A lower bound from overlapping impurity models for a 12-site piece of the triangular lattice in the Hubbard model

The sites, with one orbital each, lie on a triangular grid:

 1   2   3   4       5
   6   7   8   9  10  11
    12

The 19 nearest-neighbour bonds are 1–2–3–4, 6–7–8–9–10–11, 1–6, 2–6, 2–7, 3–7, 3–8, 4–8, 4–9, 5–10, 5–11, 6–12 and 7–12. The Hamiltonian is H = −t Σ hᵢⱼ + U Σ nᵢ↑nᵢ↓, where hᵢⱼ = Σσ (c†ᵢσ cⱼσ + h.c.) hops along a bond. Here t = 1 and U = 6, so energies are in units of t.

We bound E₀, the lowest energy of this finite lattice model with 12 electrons, by writing H as small impurity models plus free electrons.

Bounds are rounded outwards (lower ones down, upper ones up). Gaps and their percentages come from the printed numbers.

The one-electron levels are −3.667, −2.449, −1.949, −0.653, −0.485, 0.515, 0.806, 1, 1.329, 1.568, 1.898 and 2.087, so 12 free electrons close a shell below a gap of 0.291. The best determinant found, with Sᶻ = 1, gives −4.512 and a Lanczos vector of spin 0 over 853,776 determinants gives E₀ ≤ −5.948. The difference, 1.436, serves as the correlation energy.

Let P be the spin-summed density matrix of free electrons at a temperature τ. For τ = 2, the best of seven tried for single sites, the chemical potential is 0.07 and the occupations, each rounded from its full value, are 1.73, 1.56, 1.47, 1.18, 1.14, 0.89, 0.82, 0.77, 0.70, 0.64, 0.57 and 0.53. In P, site i is tied to just one other orbital, its bath fᵢ ∝ Σ Pᵢⱼcⱼ over j ≠ i. Since 6n↑n↓ = 3(n − 1)² + 3(n − 1), we take from H, for each site, the two-orbital piece 3(nᵢ − 1)² − vΣσ(c†ᵢσfᵢσ + h.c.) + a(nᵢ − 1) + b(Σσ f†ᵢσfᵢσ − 1), with fᵢ normalized. What remains has no interaction, and the lowest energies of all the parts add up to a lower bound, although the fᵢ overlap. A piece's lowest energy is taken over all electron numbers. Below, fᵢ is row i of 100P, rounded and without its smallest entries, for the first of the equivalent sites; v, a and b are tuned; and the slack is the piece's mean in the symmetry-averaged trial state less its bound.

sites | fᵢ ∝ | v | a | b | energy ≥ | slack
1 | 22c₂ + 22c₆ − 2c₇ | 0.66 | −0.46 | −0.36 | −0.5032 | 0.118
2 | 22c₁ + 21c₃ + 21c₆ + 20c₇ − 2c₁₂ | 0.75 | −0.32 | −0.45 | −0.6221 | 0.185
3 | 22c₄ + 21c₂ + 21c₇ + 21c₈ − 2c₆ − 2c₁₂ | 0.78 | −0.3 | −0.48 | −0.6656 | 0.165
4 | 22c₃ + 22c₈ + 22c₉ − 2c₇ | 0.56 | −0.38 | −0.27 | −0.3748 | 0.185
5, 11 | 23c₁₀ + 23c₁₁ | 0.63 | −0.32 | −0.34 | −0.4662 | 0.111
6 | 22c₁ + 22c₁₂ + 21c₂ + 21c₇ − 2c₃ | 0.67 | −0.05 | −0.19 | −0.5121 | 0.217
7 | 22c₁₂ + 21c₃ + 21c₆ + 21c₈ + 20c₂ − 2c₁ − 2c₄ | 0.78 | −0.2 | −0.45 | −0.6668 | 0.228
8 | 22c₄ + 22c₉ + 21c₃ + 21c₇ | 0.72 | −0.29 | −0.4 | −0.5798 | 0.186
9 | 23c₁₀ + 22c₄ + 22c₈ | 0.71 | −0.46 | −0.25 | −0.5673 | 0.173
10 | 23c₅ + 23c₉ + 23c₁₁ | 0.58 | −0.31 | −0.28 | −0.3963 | 0.131
12 | 22c₆ + 22c₇ − 2c₂ − 2c₃ | 0.73 | −0.53 | −0.42 | −0.5940 | 0.125

The 12 pieces add up to at least −6.4144. H's one-body matrix less theirs has eigenvalues e = 0.272, 0.307, 0.520, 0.547, 0.587, 0.592, 0.593, 0.599, 0.766, 0.931, 1.149 and 1.307, and the remainder is Σ e(n − 1) over those orbitals. With 12 electrons Σ e(n − 1) is at least −2.520, so E₀ ≥ −2.52 − 6.4144 = −8.9344. The 12 pieces' slacks add up to 1.935, which is 65% of the 2.9864 between this and the upper bound. The pieces take so much hopping that the gap at the Fermi level shrinks from 0.291 to almost nothing in the remainder.

With P unrounded, τ sets how far the baths reach. A piece can also be a bond with its baths (orthogonalized to it and each other), any one-body terms and tuned shares of U. Each bound is found and verified in about 0.3 s for sites and 3.3 s for bonds, and gaps are shares of the correlation energy.

τ | neighbours' share of Σ Pᵢⱼ², i ≠ j | E₀ ≥ from 12 sites | gap | E₀ ≥ from 19 bonds | gap
0.1 | 81% | −10.677 | 329% | −8.132 | 152%
0.2 | 85% | −10.034 | 285% | −8.121 | 151%
0.3 | 86% | −9.721 | 263% | −8.047 | 146%
0.5 | 91% | −9.393 | 240% | −7.804 | 129%
0.7 | 94% | −9.095 | 219% | −7.580 | 114%
1 | 97% | −8.811 | 199% | −7.381 | 100%
2 | 99.6% | −8.713 | 193% | −7.237 | 90%

Without baths, the bounds and gaps are −16.933 (765%) for sites, −14.437 (591%) for bonds and −9.378 (239%) for triples. At best, −7.237 ≤ E₀ ≤ −5.948. At other U, the best of those temperatures give:

U | best determinant | E₀ ≤ | τ | E₀ ≥ from sites | gap | τ | E₀ ≥ from bonds | gap
0.5 | −15.8291 | −15.8765 | 0.3 | −16.1291 | 533% | 0.1 | −15.9483 | 151%
1 | −14.291 | −14.483 | 0.5 | −15.049 | 295% | 0.1 | −14.690 | 108%
2 | −11.319 | −12.010 | 1 | −13.170 | 168% | 0.7 | −12.602 | 86%
4 | −6.558 | −8.262 | 1 | −10.530 | 133% | 1 | −9.396 | 67%
8 | −3.434 | −4.589 | 2 | −7.382 | 242% | 2 | −5.815 | 106%